Two-dimensional H₂⁺ at a bond length of 1 in an elliptical cavity: finding a lower bound with a short, complete proof

An electron moves in the xz plane around two fixed nuclei on the z axis: A, of charge 1, at z = −0.5, and B, of charge 1, at z = 0.5. Its distances are a from A and b from B. A hard wall confines it to a + b ≤ 2. E is the ground-state energy. In atomic units, without the constant Coulomb energy between A and B,
  H = −∇²/2 + V, with V = −1/a − 1/b.
A large variational calculation gives E ≈ −2.20993 (computed). The task is to prove a lower bound without a basis set.

Use the elliptic coordinates λ = a + b and μ = a − b, and let p = λ² − μ², so that 1 ≤ λ ≤ 2, −1 ≤ μ ≤ 1 and V = −4λ/p. The lowest state is unique and has no nodes, so it is a function of λ and μ that is even in μ. With Δ = ∇²,
  |∇λ|² = 4(λ² − 1)/p, |∇μ|² = 4(1 − μ²)/p, ∇λ·∇μ = 0, Δλ = 4λ/p, Δμ = −4μ/p.

The local energy of φ = exp(−S) is
  W = Hφ/φ = V + ΔS/2 − |∇S|²/2.
For any state ψ of this form, integration by parts gives ⟨ψ|H − W|ψ⟩ = ∫|∇ψ − ψ∇φ/φ|²/2 ≥ 0, so E ≥ inf W (Barta's inequality). Here S must be finite inside the region. It may have cusps, but no kink across a line, which would add a delta function to W. To be checked by hand, the proof must be short, so allow at most 30 terms in the numerator of W minus a constant, as one fraction in λ and μ. Limits are for ε → 0⁺. Proved bounds are rounded outwards.

A beam search adds simple terms to S one at a time, within that limit, with constants sized from the variational calculation. At each step it keeps up to three forms of S, judged by their gap to the computed E and the length of the numerator, and in all it tries about 140. The steps below retrace the winning form, and show in hindsight that all but the last fall short of the final bound. Each new term is compared with others that are picked afterwards, from those that do clearly worse, or from the best few of those that are too long for the search.

Start with S = αλ + β ln(2 − λ), for which
  W = 2(α − 2)λ/p − 2βλ/(p(2 − λ)) − 2β(λ² − 1)/(p(2 − λ)²) − 2(α − β/(2 − λ))²(λ² − 1)/p.
A search over simple configurations finds a few that bound inf W from above.
  At λ = 1.1, μ = 1 (on the axis, 0.050 from B), W is W₁ = −2α² + 40αβ/9 − 200β²/81 + 220α/21 − 8000β/567 − 440/21.
  At λ = 1.8, μ = 1 (on the axis, 0.40 from B), W is W₂ = −2α² + 20αβ − 50β² + 45α/28 − 1625β/28 − 45/14.
So inf W ≤ 5W₁/6 + W₂/6 = −2α² + 190αβ/27 − 2525β²/243 + 4535α/504 − 291625β/13608 − 4535/252, which is concave. Whatever the coefficients, that is at most −6.

Some candidates for a term γf, with all the coefficients optimized (computed):
  f | terms in the numerator | best γ | inf W
  ln(λ² + μ²) | 22 | −0.44 | −3.5
  1/(3 + μ) + 1/(3 − μ) | 28 | −3.3 | −2.6
  1/λ² | 14 | −0.086 | −6.8
  μ² | 11 | −0.28 | −2.4
The winning form has f = μ², for which Δf = 8(1 − 2μ²)/p, so that S = αλ + β ln(2 − λ) + γμ² and
  W = 4γ(1 − μ²)/p + 2(α − 2)λ/p − 4γμ²/p − 8γ²μ²(1 − μ²)/p − 2βλ/(p(2 − λ)) − 2β(λ² − 1)/(p(2 − λ)²) − 2(α − β/(2 − λ))²(λ² − 1)/p.
A search over simple configurations finds a few that bound inf W from above.
  At λ = 1, μ = 0.75 (between A and B, 0.13 from B), W is W₁ = −9γ²/2 + 32α/7 − 32β/7 − 8γ/7 − 64/7.
  At λ = 1.6, μ = 1 (on the axis, 0.30 from B), W is W₂ = −2α² + 10αβ − 25β²/2 + 80α/39 − 1375β/78 − 100γ/39 − 160/39.
  At λ = 1.4, μ = 1 (on the axis, 0.20 from B), W is W₃ = −2α² + 20αβ/3 − 50β²/9 + 35α/12 − 125β/12 − 25γ/6 − 35/6.
So inf W ≤ 5W₁/8 + W₂/4 + W₃/8 = −3α²/4 + 10αβ/3 − 275β²/72 − 45γ²/16 + 10875α/2912 − 24945β/2912 − 8195γ/4368 − 10875/1456, which is concave. Whatever the coefficients, that is at most −2.35.

Some candidates for a term δf, with all the coefficients optimized (computed):
  f | terms in the numerator | best δ | inf W
  1/λ | 15 | −0.063 | −2.358
  λ² | 13 | −0.058 | −2.331
  μ²/λ | 19 | −0.032 | −2.398
  ln(1 + λ) | 12 | 0.48 | −2.343
  μ²/(1 + μ²) | 31 | −0.061 | −2.328
Another candidate within the limit, ln(2 + μ) + ln(2 − μ), does better at this step. But the winning form has f = λ², for which Δf = 8(2λ² − 1)/p, so that S = αλ + β ln(2 − λ) + γμ² + δλ² and
  W = 4δ(λ² − 1)/p + 4γ(1 − μ²)/p + 2(α − 2)λ/p + 4δλ²/p − 4γμ²/p − 8γ²μ²(1 − μ²)/p − 2βλ/(p(2 − λ)) − 2β(λ² − 1)/(p(2 − λ)²) − 2(α + 2δλ − β/(2 − λ))²(λ² − 1)/p.
A search over simple configurations finds a few that bound inf W from above.
  At λ = 1.1, μ = 0.75 (0.18 from B), W is W₁ = −24α²/37 + 160αβ/111 − 528αδ/185 − 800β²/999 + 352βδ/111 − 225γ²/74 − 2904δ²/925 + 880α/259 − 32000β/6993 − 200γ/259 + 2272δ/259 − 1760/259.
  At λ = 1.1, μ = 1 (on the axis, 0.050 from B), W is W₂ = −2α² + 40αβ/9 − 44αδ/5 − 200β²/81 + 88βδ/9 − 242δ²/25 + 220α/21 − 8000β/567 − 400γ/21 + 568δ/21 − 440/21.
  At λ = 1.7, μ = 1 (on the axis, 0.35 from B), W is W₃ = −2α² + 40αβ/3 − 68αδ/5 − 200β²/9 + 136βδ/3 − 578δ²/25 + 340α/189 − 16000β/567 − 400γ/189 + 1912δ/189 − 680/189.
So inf W ≤ 1591W₁/1845 + W₂/30 + 77W₃/738 = −308α²/369 + 3080αβ/1107 − 1540αδ/369 − 30800β²/9963 + 8624βδ/1107 − 215γ²/82 − 50204δ²/9225 + 34540α/9963 − 220000β/29889 − 15160γ/9963 + 94864δ/9963 − 69080/9963, which is concave. Whatever the coefficients, that is at most −2.302.

Some candidates for a term ηf, with all the coefficients optimized (computed):
  f | terms in the numerator | best η | inf W
  λμ² | 18 | no gain (meaning under about 1% of what is left to gain)
  μ²/(0.5 + λ) | 26 | no gain
  ln(λ² + μ²) | 33 | −0.054 | −2.293
  ln(2 + μ) + ln(2 − μ) | 27 | −0.42 | −2.242
  ln(2 − μ²) | 27 | −0.063 | −2.257
  μ⁶ | 25 | 0.0082 | −2.261
The winning form has f = ln(2 + μ) + ln(2 − μ), for which Δf = 8(7μ² − 4)/((λ² − μ²)(μ² − 4)²), so that S = αλ + β ln(2 − λ) + γμ² + δλ² + η(ln(2 + μ) + ln(2 − μ)).
The optimum has α ≈ 0.610, β ≈ −0.983, γ ≈ −0.397, δ ≈ −0.0527 and η ≈ −0.417. To leave room to round the coefficients, aim for E ≥ −2.246. No short proof of that is found, nor of E ≥ −2.25, so settle for E ≥ −2.27.

Round the coefficients to fractions one at a time, optimizing the rest again. Repeat with larger denominators, and keep the shortest proof found. With S = 0.605λ − 0.98 ln(2 − λ) − 0.4μ² − 0.05λ² − 0.42(ln(2 + μ) + ln(2 − μ)),
  p(V + 2.27) = 2.27λ² − 4λ − 2.27μ²
  pΔS/2 = −0.2(λ² − 1) + 1.21λ − 0.2λ² + 1.96λ/(2 − λ) + 1.96(λ² − 1)/(2 − λ)² − 1.6(1 − μ²) + 1.6μ² + 0.84μ/(2 + μ) + 0.84(1 − μ²)/(2 + μ)² − 0.84μ/(2 − μ) + 0.84(1 − μ²)/(2 − μ)²
  p|∇S|²/2 = 2(0.605 − 0.1λ + 0.98/(2 − λ))²(λ² − 1) + 2(1 − μ²)(−0.8μ − 0.42/(2 + μ) + 0.42/(2 − μ))²
The variables separate, as p(W + 2.27) = F + G with
  F = −0.2(λ² − 1) − 2.79λ + 2.07λ² + 1.96λ/(2 − λ) + 1.96(λ² − 1)/(2 − λ)² − 2(0.605 − 0.1λ + 0.98/(2 − λ))²(λ² − 1)
  G = −1.6(1 − μ²) − 0.67μ² + 0.84μ/(2 + μ) + 0.84(1 − μ²)/(2 + μ)² − 0.84μ/(2 − μ) + 0.84(1 − μ²)/(2 − μ)² − 2(1 − μ²)(−0.8μ − 0.42/(2 + μ) + 0.42/(2 − μ))²
Numerically, F is lowest near λ = 1.02, at 1.2397, and G near μ = 1.00, at −1.2300. As p > 0, it is enough to prove F ≥ 1.235 and G ≥ −1.235.
Clearing the denominators of F,
  N = 20000(2 − λ)²(F − 1.235) = 69844 − 203036λ + 203697λ² − 70804λ³ − 5641λ⁴ + 6440λ⁵ − 400λ⁶
Put λ = 2 − v, with 0 ≤ v ≤ 1. Then
  N = 2352 − 19992v + 62689v² − 77668v³ + 34759v⁴ − 1640v⁵ − 400v⁶ = 1000(1 − 4v + 3v²)²(1 − v) + 5(12 − 49v + 39v²)² + 13(1 − v²)(12 − 49v + 39v²)²/3 + 2(1 − v)²(4 + 1065v² + 1575v³ + 3090v⁴) + 89v²/3 + 18v³ + 40v⁴/3 + 8v⁵ + 11v⁶
Clearing the denominators of G,
  M = 5000(1.235 + G)(4 − μ²)² = 4400 − 25496μ² + 54431μ⁴ − 39510μ⁶ + 6400μ⁸
Using the symmetry, take 0 ≤ μ ≤ 1. Then
  M = 300(1 − μ²)(3 − 7μ²)² + 180(3 − 10μ² + 7μ⁴)² + μ²(1 − μ²)(459 + 2030μ² + 2420μ⁴) + 80 + 145μ²
In the final forms, every term is a product of squares and of factors that are nonnegative in the allowed ranges, so W ≥ −2.27 everywhere, and E ≥ −2.27.